Closed-walk bounds for the Γ-matrix Kitaev model on a modulated hyperkagome lattice, K = (3, 2, 1, 3)

Spins 3/2, each with five anticommuting Hermitian matrices Γ that square to 1, sit on an infinite hyperkagome lattice with a periodic pattern of couplings. Its 3D cell has six sites (A1 to A3, B1 to B3), and B3(0,1,0) is B3 shifted by (0,1,0) cells. Each cell's twelve bonds form four symmetry classes:
class 1, K₁ = 3: A1–B3(0,1,0), A2–B2, A3–B1 (making dimers)
class 2, K₂ = 2: A1–B2(0,0,−1), A2–B1(−1,0,0), A3–B3 (making dimers)
class 3, K₃ = 1: B1–B2(1,0,0), B1–B3, B2–B3(0,1,1) (making chains)
class 4, K₄ = 3: A1–A2, A1–A3, A2–A3 (making triangles)
A site uses a different Γ for each of its bonds in H = Σ K ΓᵢΓⱼ. Bound the ground-state energy per site, e, without assuming a flux sector.

Bounds are rounded outwards (lower ones down, upper ones up). Gaps come from the printed bounds.

Kitaev's mapping turns H into free Majorana fermions with conserved bond signs uᵢⱼ = −uⱼᵢ = ±1. For the best signs, e = −⟨|ε|⟩/2, averaged over the eigenvalues ε of Mᵢⱼ = iKuᵢⱼ. Row sums show |ε| ≤ 11. The moments μₙ = ⟨εⁿ⟩ count closed walks, and odd loops cancel against their reverses. Let w₁, w₂ be the mean product of iu around these loops, from −1 (π flux) to 1:
w₁: A1–A3–B1–A2(1,0,0)–A1(1,0,0)–B2(1,0,−1)–B1(0,0,−1)–A3(0,0,−1)–A2(0,0,−1)–B2(0,0,−1), three decagons a cell
w₂: A1–A2–B2–B3(0,1,1)–B1(0,1,1)–A2(1,1,1)–A1(1,1,1)–B2(1,1,0)–B1(0,1,0)–B3(0,1,0), three decagons a cell
With ΣK² = 31 at A1 and 15 at B1,
  μ₂ = 23
  μ₄ = 1007
  μ₆ = 51590
  μ₈ = 2802063
  μ₁₀ = 156738963 + 58320w₁ + 3240w₂
  μ₁₂ = 8935379072 + 12527136w₁ + 645408w₂ + 15653844v
where −1 ≤ v ≤ 1 averages the 270 further loops a cell that 12 steps can trace.

Cauchy–Schwarz gives e ≥ −√μ₂/2 ≥ −2.3980. An even polynomial that touches t = |ε| from above at 3 and 7 uses more:
  53361 + 9223t² − 137t⁴ + t⁶ − 42000t = (t − 3)²(t − 7)²(121 + 20t + t²) ≥ 0.
Averaging gives 42000⟨|ε|⟩ ≤ 179121 for any flux. So e ≥ −59707/28000 > −2.1324.

For a trial sector, take u = 1 along each bond as listed, but −1 on A3–B3, B1–B2(1,0,0), A2(0,0,1)–B1(−1,0,1) and B1(0,0,1)–B2(1,0,1), repeated by (1,1,1), (1,0,0) and (0,1,−1). Then w₁ = 1/3 and w₂ = −1/3, and this sector has μ₄ = 1007 and μ₆ = 51590. Hölder's inequality gives e ≤ −√(μ₂³/μ₄)/2 ≤ −1.7379, and polynomials under |ε| of degree 8, 12 and 32 give −1.9322, −1.9869 and −2.0390. An uncertified band sum is −2.0500.

Any even polynomial above |ε| on [0, 11] bounds e from below once every loop is given its worst flux. A linear program picks one of each degree, and Sturm's theorem checks it. The last two columns describe the uncertified optimum, and like the gap they use the loop relations.
degree | loop types | e ≥ | with loop relations | relative gap to −2.0390 | touches at t | w₁, w₂
2 | 0 | −2.3980 | −2.3980 | 18% | 4.8 | –
4 | 0 | −2.2884 | −2.2884 | 12% | 4.3, 11.0 | –
6 | 0 | −2.1270 | −2.1270 | 4.3% | 2.6, 7.3 | –
8 | 0 | −2.1165 | −2.1165 | 3.8% | 2.5, 7.1, 11.0 | –
10 | 2 | −2.0871 | −2.0871 | 2.4% | 2.0, 5.3, 7.6 | 1, 1
12 | 92 | −2.0846 | −2.0836 | 2.2% | 1.9, 5.1, 7.6, 11.0 | 1, −0.33
14 | 514 | −2.0787 | −2.0733 | 1.7% | 1.6, 4.3, 6.8, 7.8 | 0.78, 0.11
The 3214 loop relations at degree 14 are among the linear inequalities that follow when two loops' signs fix that of a third.

The best lower bound is the table's entry for degree 14 with loop relations, from a separate polynomial that isn't printed. So −2.0733 ≤ e ≤ −2.0390. The 0.0343 between the bounds is too wide for this energy argument to fix the sign of w₁ or w₂.